Sturmian bounds for H₁₀⁹⁺ as a decagon

Nuclei 1–10, each of charge 1, are fixed in order around a regular decagon of side 1 about the origin of the xy plane, with 1 on the x axis. An electron in ℝ³, at distances r₁, …, r₁₀ from them, has H = −½Δ − 1/r₁ − … − 1/r₁₀ in atomic units. We enclose its ground energy E.

Bounds are rounded outwards (lower ones down, upper ones up). Gaps come from the printed bounds.

The point group D₁₀h makes all 10 sites equivalent. The table gives the distances Rᵢⱼ, the potential of the other charges Zⱼ, and ⟨H⟩ (rounded up) in each nucleus's own 1s orbital. Distances, overlaps and matrices are shown rounded, but used unrounded.
site | to 1–10 | Σ Zⱼ/Rᵢⱼ | 1s energy
1 | 1 (×2), 1.90 (×2), 2.62 (×2), 3.08 (×2), 3.24 | 4.77 | −4.64
Site 1 gives E ≤ −4.64, and merging all 10 units of charge gives E ≥ −50.

In the inner product of −½Δ + k²/2, k/rᵢ = Σₙ Pᵢₙ/n, where Pᵢₙ projects on the n² Sturmians of shell n about site i (hydrogen orbitals, all with exponent k). So H ≥ −k²/2 exactly when K = Σ ZᵢPᵢₙ/n is at most k (Birman–Schwinger). Past shell N, replacing 1/n by 1/(N+1) raises K and gives a lower bound on E, while replacing it by 0 gives an upper bound. As Σₙ Pᵢₙ = 1, either leaves a finite matrix.

For N = 1, K ≤ 5 + ½Σ ZᵢPᵢ₁, and that sum's nonzero eigenvalues are those of Mᵢⱼ = S(Rᵢⱼ)Zⱼ, with the overlap S(R) = (1+kR)e^(−kR). For a positive v, the top one lies between the least and greatest (Mv)ᵢ/vᵢ (Collatz–Wielandt). At k = 5.6, S(1) = 0.024 and the rest are under 0.0005. Each row sums to 1 + 2×0.024 + …, which unrounded is at most 1.050. So K ≤ 5 + 1.050/2 ≤ 5.6, and E ≥ −15.68.
For the upper bound, K ≥ Σ ZᵢPᵢ₁. At k = 2.05, S(1) = 0.393, S(1.90) = 0.099, S(2.62) = 0.030, S(3.08) = 0.013 and S(3.24) = 0.010. Each row sums to 1 + 2×0.393 + 2×0.099 + 2×0.030 + 2×0.013 + 0.010, which unrounded is at least 2.079. So K reaches 2.079 ≥ 2.05, and E ≤ −2.10125.

For N = 2, K ≤ 10/3 + Σ Zᵢ(2Pᵢ₁/3 + Pᵢ₂/6). The ground state is positive, hence symmetric, which leaves 3 functions: the 1s, the 2s and the 2p that points away from the centroid, each summed over equivalent sites and divided by the root of their number. With w = kR, overlaps along a bond are e^(−w) times −2w²/3 (1s, 2s), 1+w−2w²/3+w³/3 (2s, 2s), 2w(1+w)/3 (1s, facing 2p), w(1+w−w²)/3 (2s, facing 2p), 1+w−w³/3 (parallel 2pσ) and 1+w+w²/3 (2pπ). At k = 4.2, let G be the Gram matrix, and d be 4.2 − 10/3 divided by 2Zᵢ/3 or Zᵢ/6. Then G ≤ diag(d) proves K ≤ k.
G | 1s | 2s | 2p | d
1s | 1.163 | −0.385 | −0.157 | 1.3
2s | −0.385 | 1.653 | 0.234 | 5.2
2p | −0.157 | 0.234 | 1.422 | 5.2
diag(d) − G has the positive pivots 0.137, 2.47 and 3.41, so E ≥ −8.82.

More shells, with k tuned, give these bounds in interval arithmetic. Only functions invariant under D₁₀h are needed, as the ground state is positive.
N | functions | tail 10/(N+1) | lower | upper | gap/(−E) | time
1 | 1 | 5 | −15.3 | −2.1 | 232% | 10 ms
2 | 3 | 10/3 | −8.63 | −3.16 | 96% | 10 ms
3 | 7 | 5/2 | −6.67 | −4.09 | 45% | 9 ms
4 | 13 | 2 | −6.01 | −4.87 | 20% | 10 ms
6 | 34 | 10/7 | −5.74 | −5.54 | 3.5% | 10 ms
8 | 70 | 10/9 | −5.707 | −5.660 | 0.83% | 20 ms
12 | 203 | 10/13 | −5.6972 | −5.6874 | 0.17% | 70 ms
16 | 444 | 10/17 | −5.6952 | −5.6911 | 0.072% | 0.2 s
20 | 825 | 10/21 | −5.6945 | −5.6922 | 0.040% | 1.0 s
From N = 12 to 20 the gap falls like N^−2.8. The upper bound passes site 1's −4.64 by N = 4. An uncertified Ritz calculation in 466 Gaussians gives −5.6936.

A cut only misprices the weight beyond it. Here, uncertified, are the N = 20 trial state's weights ⟨Pᵢₙ⟩ in percent, the Gaussians' ⟨1/rᵢ⟩ = −∂E/∂Zᵢ, and the same derivative of the N = 2 lower bound.
site | n=1 | 2 | 3 | 4 | 5 | 6 | n>6 | ⟨1/rᵢ⟩ | at N=2
1 | 8.2 | 15.5 | 19.6 | 19.7 | 17.1 | 11.3 | 8.6 | 0.659 | 1.51
So ⟨−½Δ⟩ ≈ −5.694 + 10×0.659 ≈ 0.90.

Multiplying every length by t, at N = 20, with the nuclear repulsion U ≥ 23.87/t:
t | E | gap/(−E) | E + U at least
0.25 | [−16.74325, −16.74227] | 0.0059% | 78.7
0.5 | [−10.0363, −10.0350] | 0.013% | 37.7
0.75 | [−7.2390, −7.2371] | 0.026% | 24.5
1 | [−5.6945, −5.6922] | 0.040% | 18.1
1.25 | [−4.7131, −4.7101] | 0.064% | 14.3
1.5 | [−4.0340, −4.0300] | 0.099% | 11.8
2 | [−3.1555, −3.1492] | 0.20% | 8.77
E rises with t (Lieb–Simon), so each row's lower bound holds out to the next, starting from −50 at t = 0. That keeps E + U above hydrogen's −0.5 for all t ≤ 2.